A rotating quantum dot: 6 electrons (5 up, 1 down) with angular momentum 13 at coupling 1/4

In the 2D continuum and in oscillator units, 6 electrons (5 up, 1 down) have H = Σ (pᵢ² + rᵢ²)/2 + Σ 1/(4rᵢⱼ), with 15 pairs. Bound the lowest energy E with total angular momentum 13.

Final and intermediate bounds are rounded outwards (lower ones down, upper ones up), with their coefficients rounded in the safe direction. Gaps come from the printed bounds.

1. No repulsion. Angular momentum 13 takes at least 13 quanta, so E ≥ 13 + 6 = 19.

2. A tangent. 1/r is convex in r², so 1/r ≥ 3/(2d) − r²/(2d³) for any d > 0, which leaves a solvable oscillator. The sum of rᵢⱼ² is the particle number times the sum of squared distances from the centre of mass, so only the relative modes soften, to a frequency Ω. Here Ω² = 1 − 1.5/d³ and the constant is 5.625/d. The 13 quanta cost 1 each in the centre of mass and Ω < 1 otherwise, so with zero-point motion the oscillators give at least 1 + 18Ω. At and near the optimized d:
d = 2.5: Ω = √(1 − 1.5/2.5³) ≥ 0.9507 and E ≥ 1 + 18·0.9507 + 5.625/2.5 = 20.3626
d = 2.73: Ω = √(1 − 1.5/2.73³) ≥ 0.9624 and E ≥ 1 + 18·0.9624 + 5.625/2.73 ≥ 20.3836
d = 3.4: Ω = √(1 − 1.5/3.4³) ≥ 0.9807 and E ≥ 1 + 18·0.9807 + 5.625/3.4 ≥ 20.3070

3. The hyperradius. With ρ² = Σ rᵢⱼ²/6, convexity bounds the repulsion by g/ρ, where g = (1/4)·15^(3/2)/√6 ≥ 5.9292. States with exactly 13 quanta have densities ρʲexp(−ρ²) with j ≤ 35, so ⟨ρ⟩ ≤ Γ(37/2)/Γ(18) ≤ 4.2133, and the others lie at least 2 higher. By Bazley's projection, E ≥ 19 + min(5.9292/4.2133, 2) ≥ 20.4072.

4. A determinant. Fill the unit oscillator's orbitals, labelled by right and left circular quanta: (0,0) (1,0) (2,0) (3,0) (4,0) for spin up; (3,0) for spin down. The pair distribution follows from the form factors ⟨a|e^(ik·r)|b⟩, quoted without e^(−x/2), where x = k²/2. Each mode contributes the Laguerre polynomial Lₙ(y) on the diagonal, and the squared modulus (m!/n!)y^(n−m)[Lₘ^(n−m)(y)]² between m < n quanta, with y = x/2. The squared form factors between different orbitals are x/2 for (0,0)(1,0); x²/8 for (0,0)(2,0); x³/48 for (0,0)(3,0); x⁴/384 for (0,0)(4,0); x − x²/2 + x³/16 for (1,0)(2,0); 3x²/8 − x³/8 + x⁴/96 for (1,0)(3,0); x³/12 − x⁴/48 + x⁵/768 for (1,0)(4,0); 3x/2 − 3x²/2 + x³/2 − x⁴/16 + x⁵/384 for (2,0)(3,0); 3x²/4 − x³/2 + 11x⁴/96 − x⁵/96 + x⁶/3072 for (2,0)(4,0); 2x − 3x² + 13x³/8 − 19x⁴/48 + 3x⁵/64 − x⁶/384 + x⁷/18432 for (3,0)(4,0).
The diagonal form factors sum to 6 − 13x/2 + 13x²/8 − x³/8 + x⁴/384, whose square is 36 − 78x + 247x²/4 − 181x³/8 + 275x⁴/64 − 169x⁵/384 + 37x⁶/1536 − x⁷/1536 + x⁸/147456.
Exchange removes the sum of all squared moduli, 5 + 5x²/2 − 5x³/4 + 5x⁴/12 − 9x⁵/128 + 31x⁶/4608 − x⁷/3072 + x⁸/147456 (spin up) and 1 − 3x + 3x² − 7x³/6 + 13x⁴/64 − x⁵/64 + x⁶/2304 (spin down).
Halving the rest, Σ⟨e^(ik·rᵢⱼ)⟩ = (15 − 75x/2 + 225x²/8 − 485x³/48 + 353x⁴/192 − 17x⁵/96 + 13x⁶/1536 − x⁷/6144)e^(−x). By Fourier transformation, xʲe^(−x) adds to ⟨rˢ⟩ the Gaussian's value times (−s/2)(1 − s/2)…(j − 1 − s/2).
In Σ⟨1/rᵢⱼ⟩ the powers of x count as 1, 1/2, 3/4, 15/8, … times √(π/2), which gives (15 − 75/4 + 675/32 − 2425/128 + 12355/1024 − 5355/1024 + 45045/32768 − 45045/262144)·√(π/2) ≤ 8.0679.
Its centre of mass isn't in the ground state, so the determinant is kept whole, with the oscillator energy 19, half of it kinetic.

5. The upper bound. Stretching that state by t gives ⟨H⟩ ≤ 19/(2t²) + 19t²/2 + 2.0170/t. At t = 1.026, E ≤ 20.9910.

Result: 20.4072 ≤ E ≤ 20.9910. Relative to the trial energy's rise above step 1, 1.991, the gaps are 30.5% (tangent) and 29.3% (hyperradius).

The single tangent and the same determinant at other couplings, with gaps relative to the upper bound's rise above 19:
Coupling 0.05: 19.27896 ≤ 1 + 18·√(1 − 0.3/2.7³) + 1.125/2.7 ≤ E ≤ (19/2)(1.005² + 1/1.005²) + 0.403395/1.005 ≤ 19.40234, a gap of 30.7%
Coupling 0.15: 19.8336 ≤ 1 + 18·√(1 − 0.9/2.7³) + 3.375/2.7 ≤ E ≤ (19/2)(1.016² + 1/1.016²) + 1.210185/1.016 ≤ 20.2008, a gap of 30.6%
Coupling 0.375: 21.0666 ≤ 1 + 18·√(1 − 2.25/2.76³) + 8.4375/2.76 ≤ E ≤ (19/2)(1.04² + 1/1.04²) + 3.0254625/1.04 ≤ 21.9676, a gap of 30.4%
Coupling 0.625: 22.412 ≤ 1 + 18·√(1 − 3.75/2.8³) + 14.0625/2.8 ≤ E ≤ (19/2)(1.06² + 1/1.06²) + 5.0424375/1.06 ≤ 23.887, a gap of 30.2%
Coupling 1.25: 25.677 ≤ 1 + 18·√(1 − 7.5/2.9³) + 28.125/2.9 ≤ E ≤ (19/2)(1.12² + 1/1.12²) + 10.084875/1.12 ≤ 28.495, a gap of 29.7%

Second case. 6 electrons (4 up, 2 down) have H = Σ (pᵢ² + rᵢ²)/2 + Σ 1/(4rᵢⱼ), with 15 pairs.

1. No repulsion. As in the last case.

2. A tangent. As in the last case.

3. The hyperradius. As in the last case.

4. A determinant. Fill the unit oscillator's orbitals, labelled by right and left circular quanta: (0,0) (1,0) (2,0) (3,0) for spin up; (3,0) (4,0) for spin down. The squared form factors between different orbitals are x/2 for (0,0)(1,0); x²/8 for (0,0)(2,0); x³/48 for (0,0)(3,0); x − x²/2 + x³/16 for (1,0)(2,0); 3x²/8 − x³/8 + x⁴/96 for (1,0)(3,0); 3x/2 − 3x²/2 + x³/2 − x⁴/16 + x⁵/384 for (2,0)(3,0); 2x − 3x² + 13x³/8 − 19x⁴/48 + 3x⁵/64 − x⁶/384 + x⁷/18432 for (3,0)(4,0).
The diagonal form factors sum to 6 − 13x/2 + 13x²/8 − x³/8 + x⁴/384, whose square is 36 − 78x + 247x²/4 − 181x³/8 + 275x⁴/64 − 169x⁵/384 + 37x⁶/1536 − x⁷/1536 + x⁸/147456.
Exchange removes the sum of all squared moduli, 4 + 3x²/2 − x³/2 + 11x⁴/96 − x⁵/96 + x⁶/2304 (spin up) and 2 − 3x + 5x²/2 − 13x³/12 + 5x⁴/16 − 11x⁵/192 + 7x⁶/1152 − x⁷/3072 + x⁸/147456 (spin down).
Halving the rest, Σ⟨e^(ik·rᵢⱼ)⟩ = (15 − 75x/2 + 231x²/8 − 505x³/48 + 743x⁴/384 − 143x⁵/768 + 9x⁶/1024 − x⁷/6144)e^(−x).
In Σ⟨1/rᵢⱼ⟩ the powers of x count as 1, 1/2, 3/4, 15/8, … times √(π/2), which gives (15 − 75/4 + 693/32 − 2525/128 + 26005/2048 − 45045/8192 + 93555/65536 − 45045/262144)·√(π/2) ≤ 8.3151.
Its centre of mass isn't in the ground state, so the determinant is kept whole, with the oscillator energy 19, half of it kinetic.

5. The upper bound. Stretching that state by t gives ⟨H⟩ ≤ 19/(2t²) + 19t²/2 + 2.0788/t. At t = 1.027, E ≤ 21.0512.

Result: 20.4072 ≤ E ≤ 21.0512. Relative to the trial energy's rise above step 1, 2.0512, the gaps are 32.5% (tangent) and 31.4% (hyperradius).

The single tangent and the same determinant at other couplings, with gaps relative to the upper bound's rise above 19:
Coupling 0.05: 19.27896 ≤ 1 + 18·√(1 − 0.3/2.7³) + 1.125/2.7 ≤ E ≤ (19/2)(1.005² + 1/1.005²) + 0.415755/1.005 ≤ 19.41464, a gap of 32.7%
Coupling 0.15: 19.8336 ≤ 1 + 18·√(1 − 0.9/2.7³) + 3.375/2.7 ≤ E ≤ (19/2)(1.016² + 1/1.016²) + 1.247265/1.016 ≤ 20.2372, a gap of 32.6%
Coupling 0.375: 21.0666 ≤ 1 + 18·√(1 − 2.25/2.76³) + 8.4375/2.76 ≤ E ≤ (19/2)(1.04² + 1/1.04²) + 3.1181625/1.04 ≤ 22.0568, a gap of 32.4%
Coupling 0.625: 22.412 ≤ 1 + 18·√(1 − 3.75/2.8³) + 14.0625/2.8 ≤ E ≤ (19/2)(1.07² + 1/1.07²) + 5.1969375/1.07 ≤ 24.032, a gap of 32.2%
Coupling 1.25: 25.677 ≤ 1 + 18·√(1 − 7.5/2.9³) + 28.125/2.9 ≤ E ≤ (19/2)(1.13² + 1/1.13²) + 10.393875/1.13 ≤ 28.769, a gap of 31.7%

Those upper bounds use this case's own determinant. H doesn't involve spin, so every level of the more polarized first case also occurs here, and its upper bounds carry over. At coupling 1/4 that improves 21.0512 to E ≤ 20.9910.